Replacing the long-range repulsion in a C₁₂H₁₀ hydrocarbon with two hexagons by a short-range lower bound

The molecule is C₁₂H₁₀, with the SMILES C=C1C=CC=C2C(=C)C=CC=C12. Its 12 carbons, numbered in that order, have one π orbital each, and the 13 bonds are 1–2–…–8, 9–10–11–12, 2–12, 6–12 and 7–9. The Hamiltonian is H = −Σ tᵢⱼhᵢⱼ + U Σ nᵢ↑nᵢ↓ + Σ Vᵢⱼ(nᵢ − 1)(nⱼ − 1), where hᵢⱼ = Σσ (c†ᵢσ cⱼσ + h.c.) hops along a bond. The hopping tᵢⱼ is 2.6 eV on 1–2, 3–4, 5–6, 7–8, 9–10 and 11–12, and 2.2 eV on the other bonds, with U = 11.13 eV. The geometry is idealized as flat, with bonds of 1.4 Å, regular rings and radial bonds from the rings. The last sum has each pair of atoms once. At r Å apart, Vᵢⱼ is the Mataga–Nishimoto form U/(1 + Ur/14.4) rounded to 0.01 eV, which at the shortest distances gives 5.35 eV at 1.40 Å, 3.87 eV at 2.425 Å and 3.52 eV at 2.80 Å.

E₀ is the lowest energy of this finite Pariser–Parr–Pople model with 12 π electrons. How much of the repulsion can a short-range model keep, while staying below it as an operator?

Bounds are rounded outwards (lower ones down, upper ones up), and the uniform repulsion W is rounded down. Errors come from the printed numbers.

Up to one-body terms the repulsion is ½Σᵢⱼ Vᵢⱼnᵢnⱼ, with Vᵢᵢ = U. Its rows for inequivalent atoms are:
atom 1: 11.13, 5.35, 3.87, 2.88, 2.62, 2.88, 2.34, 1.95, 2.27, 2.62, 3.52, 3.87
atom 2: 5.35, 11.13, 5.35, 3.87, 3.52, 3.87, 2.88, 2.34, 2.62, 2.88, 3.87, 5.35
atom 3: 3.87, 5.35, 11.13, 5.35, 3.87, 3.52, 2.62, 2.27, 2.27, 2.34, 2.88, 3.87
atom 4: 2.88, 3.87, 5.35, 11.13, 5.35, 3.87, 2.88, 2.62, 2.34, 2.27, 2.62, 3.52
atom 5: 2.62, 3.52, 3.87, 5.35, 11.13, 5.35, 3.87, 3.52, 2.88, 2.62, 2.88, 3.87
atom 6: 2.88, 3.87, 3.52, 3.87, 5.35, 11.13, 5.35, 3.87, 3.87, 3.52, 3.87, 5.35

Put xᵢ = nᵢ − 1, so that Σxᵢ = 0; all eigenvalues below are on such neutral vectors. If V − W is positive semidefinite on them, dropping ½x·(V − W)x can only lower the energy. This is Onsager's argument, and it leaves the repulsion W and a one-body potential. The simpler model's ground state, tried in the full H, also gives an upper bound. A uniform on-site W can be as large as V's least eigenvalue, 4.419 eV, whose charge pattern is (0.11, −0.34, 0.21, −0.19, 0.26, −0.47, 0.34, −0.11, −0.21, 0.19, −0.26, 0.47). With W = 4.41 eV, the dropped term's mean in H's numerical ground state is spread over V's eigenvectors as follows.

eigenvalue v | ⟨x²⟩ along it | ½(v − 4.41)⟨x²⟩
4.419 | 0.5885 | 0.003
4.798 | 0.5123 | 0.099
4.967 | 0.5222 | 0.145
5.346 | 0.4570 | 0.214
5.441 | 0.4300 | 0.222
6.647 | 0.2597 | 0.290
6.718 | 0.3865 | 0.446
8.396 | 0.1764 | 0.352
8.784 | 0.1510 | 0.330
12.279 | 0.1062 | 0.418
15.048 | 0.0600 | 0.319

A small semidefinite program then chooses, for each of three ranges, a W that is positive semidefinite on neutral vectors and makes that mean nearly least, and V − W ⪰ 0 is checked exactly after rounding. The table has one entry of each symmetry class where some W isn't 0.

atom or pair | V | W on-site | W up to one bond | W up to two bonds
1 | 11.13 | 7.21 | 6.95 | 7.17
2 | 11.13 | 3.01 | 6.08 | 6.48
3 | 11.13 | 5.63 | 5.71 | 7.61
4 | 11.13 | 4.41 | 6.62 | 7.56
5 | 11.13 | 4.46 | 6.50 | 6.71
6 | 11.13 | 4.39 | 5.96 | 6.21
1–2 | 5.35 | 0 | 1.00 | 1.25
2–3 | 5.35 | 0 | 0.65 | 1.51
2–12 | 5.35 | 0 | 0.82 | 0.85
3–4 | 5.35 | 0 | 0.77 | 1.89
4–5 | 5.35 | 0 | 1.19 | 1.67
5–6 | 5.35 | 0 | 0.83 | 0.86
6–12 | 5.35 | 0 | 0.81 | 1.17
1–3 | 3.87 | 0 | 0 | 0.67
1–12 | 3.87 | 0 | 0 | −0.10
2–4 | 3.87 | 0 | 0 | 0.27
2–6 | 3.87 | 0 | 0 | 0.18
2–11 | 3.87 | 0 | 0 | 0.02
3–5 | 3.87 | 0 | 0 | 0.47
3–12 | 3.87 | 0 | 0 | 0.14
4–6 | 3.87 | 0 | 0 | 0.11
5–12 | 3.87 | 0 | 0 | 0.23

Each interacting model's energy is certified by Barta's inequality in Lieb's cone of spin-reflection-positive states, in about 4.8 s. The best determinant found, which breaks spin symmetry with |n↑ − n↓| up to 0.69, gives −20.734 eV, which is 2.545 eV above the last row's upper bound. Errors are measured from that bound, as shares of this correlation energy.

W | largest eigenvalue of V − W | dropped term's mean in H's state | Σ⟨nᵢ↑nᵢ↓⟩ in the simpler model | E₀ ≥ | E₀ ≤ | lower bound's error
none (Hartree) | 15.05 | 10.886 | 3.00 | −37.842 | −19.418 | 572%
uniform on-site | 10.64 | 2.838 | 2.15 | −26.504 | −22.817 | 127%
on-site | 10.28 | 2.253 | 2.05 | −25.841 | −22.910 | 101%
up to one bond | 7.45 | 0.886 | 1.93 | −24.227 | −23.209 | 37%
up to two bonds | 5.14 | 0.494 | 1.88 | −23.801 | −23.250 | 21%
all of V | 0.00 | 0.000 | 1.82 | −23.280 | −23.279 | –

Cutting V off in the fluctuations x, while keeping the one-body potential, isn't safe. Taking U alone or U and the bonds' Vᵢⱼ as W leaves least eigenvalues of −6.71 and −8.59 eV in V − W, and gives energies of about −16.004 and −23.830 eV, the first of which is above E₀.